Ground state of 19 particles with the Riesz repulsion 1/r⁶ in a 3D harmonic trap

19 identical classical particles move in 3 dimensions, each with the energy U = ρ²/2 at distance ρ from the centre. Each of the 171 pairs adds v = 1/r⁶, with r the straight-line distance. Enclose the lowest energy E₀ over all configurations.

Bounds are rounded outwards (lower ones down, upper ones up). Gaps come from the printed bounds.

The tangent in r² at r = 1.81 gives v ≥ 0.11375 − 0.026044r² (rounded outwards). As Σ_pairs r² ≤ 19 Σρ², each particle is left with U − 0.494836ρ² ≥ 0, and E₀ ≥ 19.4.

The best of 600 numerical descents (point group D4d), with its particles grouped by ρ, and with distances and energies from the unrounded positions:
particles | ρ | nearest r | ΣU | Σv within
1 | 0 | 1.478 | 0 | 0
18 | 1.48 to 1.86 | 1.36 to 1.38 | 23.49 | 6.66
Pairs between rows add 1.17. The total, verified and rounded up, gives E₀ ≤ 31.32.

Let K(x, x′) = Σ_m K_m(ρ, ρ′) P_m(cos γ), with Legendre polynomials of the angle γ at the centre. If each K_m is a positive semidefinite form in a few functions of ρ, then Σ_ij K, with i = j included, is a sum of squares. Subtracting it and sharing the one-body terms among the pairs gives E₀ ≥ 171 min [v − 2K(x, x′) + W(x) + W(x′)] with W = [U − K(x, x)]/18. With functions adapted to the trial configuration above, a semidefinite program picks K at sampled positions, and the minimum is then bounded rigorously on small cells, and far out by the growth of U. Its dual, the relaxed optimum, is a pair distribution that no configuration need have. The table gives its (uncertified) particle count and mean ρ in zones cut midway between the rows above. Gaps are relative to 19a|v′(a)| = 18.0, with a = 1.36 the median nearest distance.
functions for m = 0, 1, … | relaxed optimum | lower bound | gap | seconds
3 1 1 | 1.73 at 0.23, 17.27 at 1.3 | 21.1 | 57% | 5.6
4 2 2 1 1 | 1.08 at 0.01, 17.92 at 1.47 | 27.62 | 21% | 6.3
4 3 2 2 1 1 1 | 1.16 at 0.26, 17.84 at 1.53 | 29.45 | 10% | 7.4
5 4 3 3 2 2 1 1 1 | 1.4 at 0.39, 17.6 at 1.6 | 30.78 | 3.0% | 7.9
6 4 4 3 3 3 2 2 1 1 1 0 1 | 0.98 at 0.19, 18.02 at 1.59 | 30.89 | 2.4% | 12

A harmonic costs nothing on a thin shell where its own sum vanishes. On the trial's largest row, the unrounded angles give Σ_ij P_m(cos γ) = 0, 0.003, 0, 0.57, 0.21, 0.07, 61.32, 45.05, 7.24, 8.84, 0.4, 13.6 for m = 1 to 12. Of the best kernel's gap of 0.43 (with shares from unrounded values), 8% is the trial's Σ_ij K. Passing from sampled positions to whole cells loses 17%, and the rest is pairs above the minimum.

The number n of particles with ρ < 0.75 is 1 in the trial and 0.98 in the best kernel's relaxed optimum. Once n is fixed, pairs with two, one or no particles there can have separate minima. For n = 1 a new kernel gives 18 × 0.18086 + 153 × 0.18085 ≥ 30.92. One more kernel is made for n = 0 and one for n = 2 to 19 together (38 s in all), and each n takes the best bound from any kernel, the earlier ones included:
n | E, at least
0 | 31.19
1 | 30.92
2 | 30.96
3 | 31.06
4 | 31.16
5 | 31.26
6 to 19 | 31.37
Bounds above 31.32 rule out all but n = 0 to 5 for a ground state. In all, 30.92 ≤ E₀ ≤ 31.32, a gap of 2.2% against the tangent's 66%.